Bounds on the spread of a π₁ hole in pyridazine

Pyridazine, C₄H₄N₂, is the planar ring N–N–CH–CH–CH–CH, numbered 1 to 6 in that order. The ring atoms lie on a circle in the yz plane, with z pointing from its centre to the middle of N1–N2 and numbers increasing from +z towards +y, and outside bonds are radial. Its bonds, and their symmetric copies, are N1–N2 = 1.32, N2–C3 = 1.33, C3–C4 = 1.40, C4–C5 = 1.39 and C–H = 1.09 Å. Ĥ is the Coulomb Hamiltonian of 6 π electrons (36 more are frozen) in 6 orbitals: π₁² π₂² π₃² of Hartree–Fock (RHF) in cc-pVDZ, and the 3 virtual π combinations closest to the STO-3G space. Its rounded integrals define a finite-basis problem, not the continuum one. Energies are in eV, with totals counted from E(RHF) = −262.667 Eh. The Fock levels are π₁ −15.65 (26% each on N1 and N2), π₂ −10.83 (33% each on C4 and C5), π₃ −10.43 (32% each on C3 and C6), π₄ 4.90 (25% each on N1 and N2), π₅ 5.62 (34% each on C3 and C6) and π₆ 11.51 (20% each on C4 and C5). Percentages are uncertified weights of orbitals on atoms and, below, of vectors in excitations i → a of the RHF determinant (only the largest are listed).

ψ is the lowest of 92 ¹A₁ states (in C₂v). An electron is suddenly removed from π₁. Bound the probability F(t) that the ion is left less than t above ψ, from k Lanczos steps on the normalized hole state. Their diagonal and off-diagonal elements a_k and b_k are fixed by its first 2k energy moments (ψ comes from an untimed, verified diagonalization). Bounds are rounded outwards. Widths are taken from the printed bounds; other table entries, intermediate steps and diagnostics use unrounded values.

The π₁ spin orbital has occupation 0.9782, and its hole spreads over 105 ²B₁ states with mean a₁ = 16.145, against Koopmans' 15.65. The variance, b₁² = 3.260², is 43% π₂ π₃ → π₄, 14% π₂² → π₅ and 12% π₁ π₃ → π₄. By Cantelli, F(12) ≤ 3.260²/(3.260² + 4.145²) ≈ 0.383 and F(24) ≥ 7.855²/(3.260² + 7.855²) ≈ 0.853.

With a₂ = 21.986 and b₂ = 6.567, the orthonormal polynomials at t = 18 are p₁ = 1.855/3.260 = 0.5690 and p₂ = (−3.986×0.5690 − 3.260)/6.567 = −0.8418. So a line at 18 can hold at most 1/(1 + 0.5690² + 0.8418²) ≈ 0.493. It does so when the Lanczos matrix is extended to 3×3 with the diagonal element 18 − 6.567×0.5690/(−0.8418) ≈ 22.4, which gives the rounded weights 0.4769 at 13.4, 0.4920 at 18 and 0.0311 at 29.2. By the Chebyshev–Markov–Stieltjes inequalities, its weight below t, without and with that line, encloses the true one: F(18) is in [0.476, 0.969]. No gap is needed.

The chain goes on with (a, b) = (34.0, 6.9), (39.8, 11.9), …, and 32 steps take 2 ms. The table bounds F(t), and its last row the most that any cell of a fine partition of the energy axis can hold:
t | k = 1 | k = 2 | k = 4 | k = 8 | k = 16 | k = 32
12 | [0, 0.383] | [0, 0.214] | [0, 0.016] | [0, 0.001] | [0, 0.001] | [0, 0.001]
14 | [0, 0.699] | [0, 0.656] | [0, 0.579] | [0, 0.092] | [0, 0.003] | [0, 0.001]
15 | [0, 0.891] | [0.001, 0.880] | [0.439, 0.736] | [0.690, 0.700] | [0.697, 0.698] | [0.697, 0.698]
16 | [0, 0.999] | [0.107, 0.934] | [0.614, 0.747] | [0.695, 0.702] | [0.697, 0.699] | [0.697, 0.698]
17 | [0.064, 1] | [0.310, 0.955] | [0.658, 0.764] | [0.696, 0.704] | [0.697, 0.700] | [0.697, 0.698]
18 | [0.244, 1] | [0.476, 0.969] | [0.676, 0.795] | [0.697, 0.713] | [0.697, 0.706] | [0.700, 0.701]
20 | [0.582, 1] | [0.670, 0.990] | [0.695, 0.962] | [0.698, 0.945] | [0.701, 0.904] | [0.704, 0.705]
24 | [0.853, 1] | [0.854, 1] | [0.956, 0.997] | [0.969, 0.994] | [0.978, 0.992] | [0.983, 0.991]
any one line | ≤ 1 | ≤ 0.90 | ≤ 0.73 | ≤ 0.70 | ≤ 0.70 | ≤ 0.70

Diagonalization (uncertified) finds the main lines 0.70 at 14.16 (67% π₁ hole), 0.25 at 20.13 (35% π₂ π₃ → π₄), 0.018 at 22.06 (44% π₂ π₃ → π₆) and 0.0082 at 22.67 (24% π₁ π₂ → π₅). By k = 32, at least 30% of the π₁ hole is provably outside its strongest line.

For each hole, the same bounds on F at a window's two ends bound the weight in it:
hole | occupation | a₁ | b₁ | k | heaviest Ritz line | window | weight in it
π₁ | 0.978 | 16.15 | 3.26 | 32 | 0.698 at 14.16 | 12 to 16 | [0.697, 0.698]
π₂ | 0.957 | 11.63 | 3.12 | 32 | 0.939 at 10.87 | 9 to 13 | [0.938, 0.939]
π₃ | 0.958 | 11.27 | 2.98 | 32 | 0.943 at 10.58 | 9 to 13 | [0.942, 0.943]